Bosons with three-body repulsion on the triangular superlattice at filling 1

Each site of the infinite triangular superlattice (a triangular lattice with A on one of its three sublattices and B on the others) holds any number of bosons, n = b†b. An A site (1/3 of all) has 6 AB bonds, and a B site has 3 AB bonds and 3 BB bonds.
H = −Σ_AB K_ij − ¼ Σ_BB K_ij + Σ u_i, with K_ij = b_i†b_j + h.c. and u = ½n(n − 1) + n(n − 1)(n − 2), to which B sites add n.
Bound e, the lowest energy per site at mean density ⟨n⟩ = 1.

Bounds and percentage ranges are rounded outwards (lower ends down, upper ends up). Gaps and other percentages come from the printed numbers.

Anderson's bound writes H as a sum of overlapping cluster Hamiltonians h, each at least its lowest level. A chemical potential handles the density: replacing u by v = u + 2.2n shifts e by 2.2. Each h conserves N = Σ n, so small N can be diagonalized (levels at or near the minimum are rounded down, to certified floors). For the tail of large N, h is bounded by a sum of one-site floors, since ±K_ij ≤ n_i + n_j.
An AB bond, from A to B, has h = −K₁₂ + (1/6)v₁ + (4/15)v₂. On |0, 2⟩, |1, 1⟩, |2, 0⟩ it is [148/75, −√2, 0; −√2, 1.22, −√2; 0, −√2, 0.9]. For N = 0…4 the lowest levels are 0, −0.419, −0.7384, −0.725, −0.226. For whole n the floor is (1/6)n³ − (5/12)n² − (23/60)n ≥ 0.7n − 2.5 on A and (4/15)n³ − (2/3)n² + (19/75)n ≥ 0.7n − 107/75 on B, so h ≥ 0.7N − 589/150, which is at least −0.4267 from N = 5 on.
A BB bond has h = −¼K₁₂ + (1/15)(v₁ + v₂). On |1, 1⟩, |2, 0⟩ (symmetrized) it is [32/75, −1/2; −1/2, 37/75]. For N = 0…3 the lowest levels are 0, −0.037, −0.0412, 0.049. For whole n the floor is (1/15)n³ − (1/6)n² + (19/300)n ≥ 0.03n − 1/15 on each end, so h ≥ 0.03N − 2/15, which is at least −0.0134 from N = 4 on.
So e ≥ −2.2 + 2 × (−0.7384) − 0.0412 ≥ −3.718.

For the star of bonds around an A site, let h be 0.86u + 1.65n at the centre, plus the mean of 1.32u + 2.88n − 5.04K over its 6 AB neighbours. For N = 0…10 the lowest levels are 0, −0.937, −1.746, −2.351, −2.78, −3.055, −3.19, −3.193, −3.064, −2.799, −2.389, and none is below −1.821 from there to N = 15. For whole n the floor is 0.86n³ − 2.15n² − 2.1n ≥ 1.59n − 9.1 on the centre and 0.22n³ − 0.55n² + 0.19n ≥ 1.59n − 3.24 on each of 6 tips, so h ≥ 1.59N − 28.54, which is at least −3.1 from N = 16 on.
For the star of bonds around a B site, let h be 0.26u + 0.4n at the centre, plus the mean of 0.07u + 0.18n − 0.48K over its 3 AB neighbours, plus the mean of 0.08u + 0.17n − 0.375K over its 3 BB neighbours. For N = 0…10 the lowest levels are 0, −0.096, −0.181, −0.254, −0.313, −0.357, −0.387, −0.4008, −0.399, −0.38, −0.344, and none is below −0.288 from there to N = 18. For whole n the floor is 0.26n³ − 0.65n² + 0.195n ≥ 0.15n − 0.43 on the centre, (7/300)n³ − (7/120)n² − 0.065n ≥ 0.15n − 0.54 on each of 3 tips and (2/75)n³ − (1/15)n² − (1/600)n ≥ 0.15n − 107/300 on each of 3 tips, so h ≥ 0.15N − 3.12, which is at least −0.27 from N = 19 on.
The stars add up to H with u replaced by u + 2.01n, so e ≥ −2.01 + 1/3 × (−3.193) + 2/3 × (−0.4008) ≥ −3.342.

Trial states bound e from above. The best Gutzwiller product of one-site states that was found has probabilities P(0), P(1), … ≈ 0.179, 0.424, 0.324, 0.069, 0.004, <0.001, … with |⟨b⟩| = 1.09 on A, and 0.366, 0.436, 0.177, 0.020, 0.001, <0.001, … with |⟨b⟩| = 0.90 on B. From its unrounded amplitudes, on-site energy 1.1755 and hopping −4.354 give e ≤ −3.178. Products of clusters of 2 sites, holding 1/6 of the AB bonds and 1/6 of the BB bonds, give −3.184. Those of 3 sites, holding 1/3 of the AB bonds and 1/3 of the BB bonds, give −3.191. Those of 4 sites, holding 5/12 of the AB bonds and 5/12 of the BB bonds, give −3.195.

In the table, a cluster's bonds first have equal weights within a class, each with its share of its ends. Then each u, n and bond gets its own weight. The chemical potential is optimized for every entry. Sectors up to the listed N are certified one by one, on symmetric states, which hold the lowest level by Perron–Frobenius. A star's rim is the bonds among its tips. Gaps from the reweighted bounds to −3.195 are relative to T = 4.36, the size of the hopping energy in the cluster product.
clusters | sites | N ≤ | states in the largest sector | e ≥ (equal) | e ≥ (reweighted) | gap | seconds
bonds | 2, 2 | 24 | 25 | −3.715 | −3.708 | 12% | 0.1
triangles | 3 | 8 | 25 | −3.576 | −3.576 | 8.7% | 0.03
two triangles on one bond | 4, 4 | 10 | 161 | −3.460 | −3.444 | 5.7% | 0.2
stars | 7, 7 | 21 | 15895 | −3.350 | −3.341 | 3.3% | 9
stars with their rims | 7, 7 | 17 | 17739 | −3.353 | −3.341 | 3.3% | 6

Once averaged over the lattice's symmetries, a state has the same ⟨n⟩, ⟨u⟩ and ⟨K⟩ throughout each class, and reweighting exploits that. The optimum of the equally weighted stars with their rims has these uncertified averages:
part | averages | its best share of the class's u or K
α: 1 A site of degree 6 | ⟨n⟩ = 1.29, ⟨u⟩ = 0.94 | 0.80
β: 6 B sites of degree 3 | ⟨n⟩ = 0.79, ⟨u⟩ = 1.04 | 0.60
6 AB bonds α–β | ⟨K⟩ = 1.93 | 0.77
6 BB bonds β–β | ⟨K⟩ = 1.53 | <0.01
γ: 1 B site of degree 6 | ⟨n⟩ = 0.87, ⟨u⟩ = 1.21 | 0.28
δ: 3 A sites of degree 3 | ⟨n⟩ = 1.35, ⟨u⟩ = 1.03 | 0.20
ε: 3 B sites of degree 3 | ⟨n⟩ = 0.89, ⟨u⟩ = 1.23 | 0.12
3 AB bonds γ–δ | ⟨K⟩ = 2.06 | 0.19
3 BB bonds γ–ε | ⟨K⟩ = 1.68 | 1.00
6 AB bonds δ–ε | ⟨K⟩ = 2.09 | 0.04
After reweighting, ⟨u⟩ = 1.01 on A sites, ⟨u⟩ = 1.15 on B sites, ⟨K⟩ = 2.02 on AB bonds and ⟨K⟩ = 1.62 to 1.63 on BB bonds. Leaving the weights of n, of u or of the bonds unoptimized gives −3.345, −3.349 or −3.349. With all weights free, also making equivalent sites agree on every P(n) up to n = 4 adds nothing visible. Thus −3.341 ≤ e ≤ −3.195, and the Gutzwiller bound is too high by 0.38% to 3.8% of T.

With the hopping scaled by s, using reweighted two triangles on one bond:
s | e ≥ | Gutzwiller e ≤ | its largest |⟨b⟩|
1/4 | −0.182 | −0.065 | 1.00
1/2 | −1.234 | −1.051 | 1.06
3/4 | −2.329 | −2.100 | 1.08
5/4 | −4.569 | −4.274 | 1.10
3/2 | −5.702 | −5.382 | 1.11
2 | −7.981 | −7.619 | 1.12
As e is concave in s, the true hopping energy at s = 1 is at least (−7.981 + 3.195)/1 = −4.786 and at most (−3.195 + 0.182)/0.75 < −4.017.